Chiral XY chain with a biquadratic coupling in the potential 0.4(1 − cos x)

An infinite classical chain has planar spins at angles xᵢ, and H = Σ [W(xᵢ₊₁ − xᵢ) + V(xᵢ)], with W(d) = 1 − cos(d − a) + 0.2(1 − cos 2d) and V(x) = 0.4(1 − cos x). Bound the least energy per site, E₀, over all configurations and mean twists, for a = 30°, 75°, 90°, 110°, 145° and 170°.

Bounds are rounded outwards (lower ones down, upper ones up). Gaps come from the printed bounds.

Give the link from x to y the energy W(y − x) + (V(x) + V(y))/2 + u(y) − u(x). For any bounded u the last two terms telescope, so the cheapest link bounds E₀ from below. The symmetry (x, y) → (−y, −x) allows an odd u, so take u = Σ bₘ sin mx, with m = 1 to n. A linear program chooses the bₘ, and interval arithmetic on a refined grid, with a bound on the curvature between its points, proves each minimum. By periodicity only |y − x − a| ≤ π matters.

For a = 30°, the trial state, from a search of periodic ones, has every x = 0°. It gives E₀ ≤ 0.13398. With u = 0 a cheapest link runs from about −8° to 8°, and changes sin x by 0.28, which a chain cannot do on average. Percentages are relative to the upper bound.

n | bₘ | lower bound | gap
0 | – | 0.0639 | 52%
1 | 0.5 | 0.13397 | 0.0075%

For a = 75°, the trial state takes x = 0°, 25.1°, 58.9°, 115.7°, 244.3°, 301.1°, 334.9° and repeats 360° further on, a mean step of 51.4°. It gives E₀ ≤ 0.64555, while states with mean steps of 60° and 72° lie 1.1% and 5.5% higher (such comparisons use unrounded energies, and omit rivals with periods over 7 sites, which can lie closer or slightly lower). With u = 0 a cheapest link runs from about −23° to 23°, and changes sin x by 0.78.

n | bₘ | lower bound | gap
0 | – | 0.364 | 44%
1 | 0.35 | 0.5864 | 9.2%
2 | 0.3690, 0.0528 | 0.64171 | 0.59%
3 | 0.3670, 0.0506, 0.0033 | 0.64294 | 0.40%
5 | not listed | 0.64525 | 0.046%

For a = 90°, the trial state takes x = −10°, 36.3°, 112.2°, 247.9°, 323.7°, 370°, 422.6°, 540°, 657.4° and repeats 720° further on, a mean step of 80°. It gives E₀ ≤ 0.72819, while states with mean steps of 72° and 90° lie 0.24% and 0.75% higher. With u = 0 a cheapest link runs from about −33° to 33°, and changes sin x by 1.1.

n | bₘ | lower bound | gap
0 | – | 0.484 | 34%
1 | 0.2 | 0.6749 | 7.3%
2 | 0.2000, 0.0362 | 0.72756 | 0.087%

For a = 110°, the trial state has 30 relaxed values of x (not listed) and repeats 3960° further on, a mean step of 132°. It gives E₀ ≤ 0.67955, while states with mean steps of 120° and 144° lie 1.9% and 2.8% higher. With u = 0 a cheapest link runs from about −60° to 60°, and changes sin x by 1.7.

n | bₘ | lower bound | gap
0 | – | 0.515 | 24%
1 | 0.088 | 0.6647 | 2.2%
2 | 0.0861, 0.0094 | 0.67874 | 0.12%

For a = 145°, the trial state takes x = −1.8°, 156.1°, 319.9°, 474.1°, 641.6°, 794.9°, 962.1°, 1116.6°, 1279.9° and repeats 1440° further on, a mean step of 160°. It gives E₀ ≤ 0.47429, while states with mean steps of 154.3° and 144° lie 1.5% and 12% higher. With u = 0 a cheapest link runs from about −76° to 76°, and changes sin x by 1.9.

n | bₘ | lower bound | gap
0 | – | 0.3987 | 16%
1 | 0.0355 | 0.46772 | 1.4%
2 | 0.0347, 0.0089 | 0.47322 | 0.23%
3 | 0.0349, 0.0094, 0.0006 | 0.47421 | 0.017%

For a = 170°, the trial state has 35 relaxed values of x (not listed) and repeats 6120° further on, a mean step of 174.9°. It gives E₀ ≤ 0.40065, while states with mean steps of 180° and 154.3° lie 0.83% and 26% higher. With u = 0 a cheapest link runs from about −84° to 84°, and changes sin x by 2.0.

n | bₘ | lower bound | gap
0 | – | 0.3760 | 6.2%
1 | 0.0098 | 0.39539 | 1.3%
2 | 0.0078, 0.0188 | 0.39836 | 0.57%
3 | 0.0081, 0.0288, 0.0016 | 0.40021 | 0.11%

The lower bounds took 3 s.